Is there a gap in a qutrit chain with the moves 01 ↔ 11, 10 ↔ 21 and 12 ↔ 22?

Each site of an infinite chain has the states |0⟩, |1⟩, |2⟩, and H = Σhᵢ, where hᵢ acts on 2 consecutive sites as P₁ + P₂ + P₃ + 2P₄, with orthogonal projectors on
P₁: |01⟩ − |11⟩
P₂: 2|10⟩ − |21⟩
P₃: |12⟩ − |22⟩
P₄: |02⟩
Bound Δ, the infimum of the positive spectrum over all finite defects and domain walls between zero-energy states.

All bounds are rounded outwards (lower ones down, upper ones up). The percentage width comes from the printed bounds, as does the percentage after “at least”, which is rounded down.

Up to period 3, the repeating pattern on which no term acts is 0.

Upper bounds. H maps a finite defect in such patterns only to other shapes and positions of it, and any positive level among these is at least Δ. A search of hundreds of defects for low levels gave these examples:
- …000 2 000… cannot move. On it H = 2.
- …000 12 000… reaches more than 1000 shapes. Keeping 3, 10, 40, 200, 1000 of them, always adding the narrowest neighbour (widths up to 3, 4, 5, 6, 8), and minimizing ⟨H²⟩/⟨H⟩, which ignores zero modes, gives Δ ≤ 0.746, 0.502, 0.379, 0.347, 0.335.

On 3 sites, h₁+h₂ splits the strings on which it acts into connected classes:
001 011 101 111 201 211: [[5,−5,0,0,0,0], [−5,10,0,−5,0,0], [0,0,13,−5,0,−4], [0,−5,−5,10,0,0], [0,0,0,0,5,−5], [0,0,−4,0,−5,7]]/10, characteristic polynomial x(x − 1)(20x⁴ − 80x³ + 100x² − 40x + 3), eigenvalues 0, 0.0965, 0.571, 1, 1.43, …
002 (and 2 more with this spectrum): 2
010 021 100 110 121 210 221: [[13,−4,0,−5,0,0,0], [−4,22,0,0,0,0,0], [0,0,8,0,0,−4,0], [−5,0,0,13,−4,0,0], [0,0,0,−4,7,0,−5], [0,0,−4,0,0,10,−4], [0,0,0,0,−5,−4,7]]/10, characteristic polynomial 625x⁷ − 5000x⁶ + 15900x⁵ − 25650x⁴ + 22080x³ − 9630x² + 1711x − 32, eigenvalues 0.0211, 0.467, 0.746, 1.09, …
012 022 102 112 122 212 222: [[10,−5,0,−5,0,0,0], [−5,25,0,0,0,0,0], [0,0,28,0,0,−4,0], [−5,0,0,10,−5,0,0], [0,0,0,−5,10,0,−5], [0,0,−4,0,0,7,−5], [0,0,0,0,−5,−5,10]]/10, characteristic polynomial 160x⁷ − 1600x⁶ + 6288x⁵ − 12320x⁴ + 12594x³ − 6372x² + 1335x − 70, eigenvalues 0.0764, 0.361, 0.832, 1.37, …
120 220: [[1,−1], [−1,1]]/2, eigenvalues 0, 1

Lower bounds. Let εₘ be the least nonzero level of m consecutive terms with open ends. Terms more than 1 apart commute, so their products are ≥ 0, and ‖h‖ ≤ 2. Squaring the block and adding its translates, as Knabe did, then gives Δ ≥ (mεₘ − 2)/(m − 1), which no length below makes positive. More flexibly, a semidefinite program makes Σᵢⱼhᵢhⱼ/(m − |i − j|) − γΣhᵢ/m + Y⊗1 − 1⊗Y ≥ 0 on the block, where Y acts on the excited states of m − 1 terms, within each class of strings that they connect. Over all translates Y cancels and only distant products are missing, so H² ≥ γH and Δ ≥ γ.
m | largest matrix | εₘ ≥ | in the class of | unknowns in Y | γ | seconds
2 | 7 | 0.0210 | 010 | 4 | fails (≈ −0.90) | 0.02
3 | 22 | 0.0102 | 0001 | 75 | 0.136 | 0.09
4 | 67 | 0.0507 | 00001 | 715 | 0.235 | 0.5
5 | 202 | 0.0763 | 012000 | 6368 | 0.315 | 40

What mattered at m = 4. Each version of that inequality is limited by a worst block state (uncertified), whose products at distance 0, 1, … add up to about the best γ, in units of its energy. With Y = 0 it has 52, 48, ≈0, ≈0% of its energy on successive terms, whereas Y forces equal shares.
version | % of its energy in the leading parts of h | products by distance | γ
Y = 0 | P₃: 34, P₂: 28, P₄: 23, P₁: 15 | 1.234, −1.537, ≈0, ≈0 | none
no products beyond distance 1 | P₃: 32, P₂: 30, P₄: 19, P₁: 19 | 1.189, −1.341 | none
full | P₃: 40, P₂: 22, P₄: 20, P₁: 18 | 1.202, −1.249, 0.257, 0.025 | 0.235

So 0.315 ≤ Δ ≤ 0.335, a width of 6.0% of the upper bound. The level ε₅ ≤ 0.0764, with 53, 47, ≈0, ≈0, ≈0% of its energy on successive terms, lies at least 75% below Δ: the ends put it inside the bulk gap.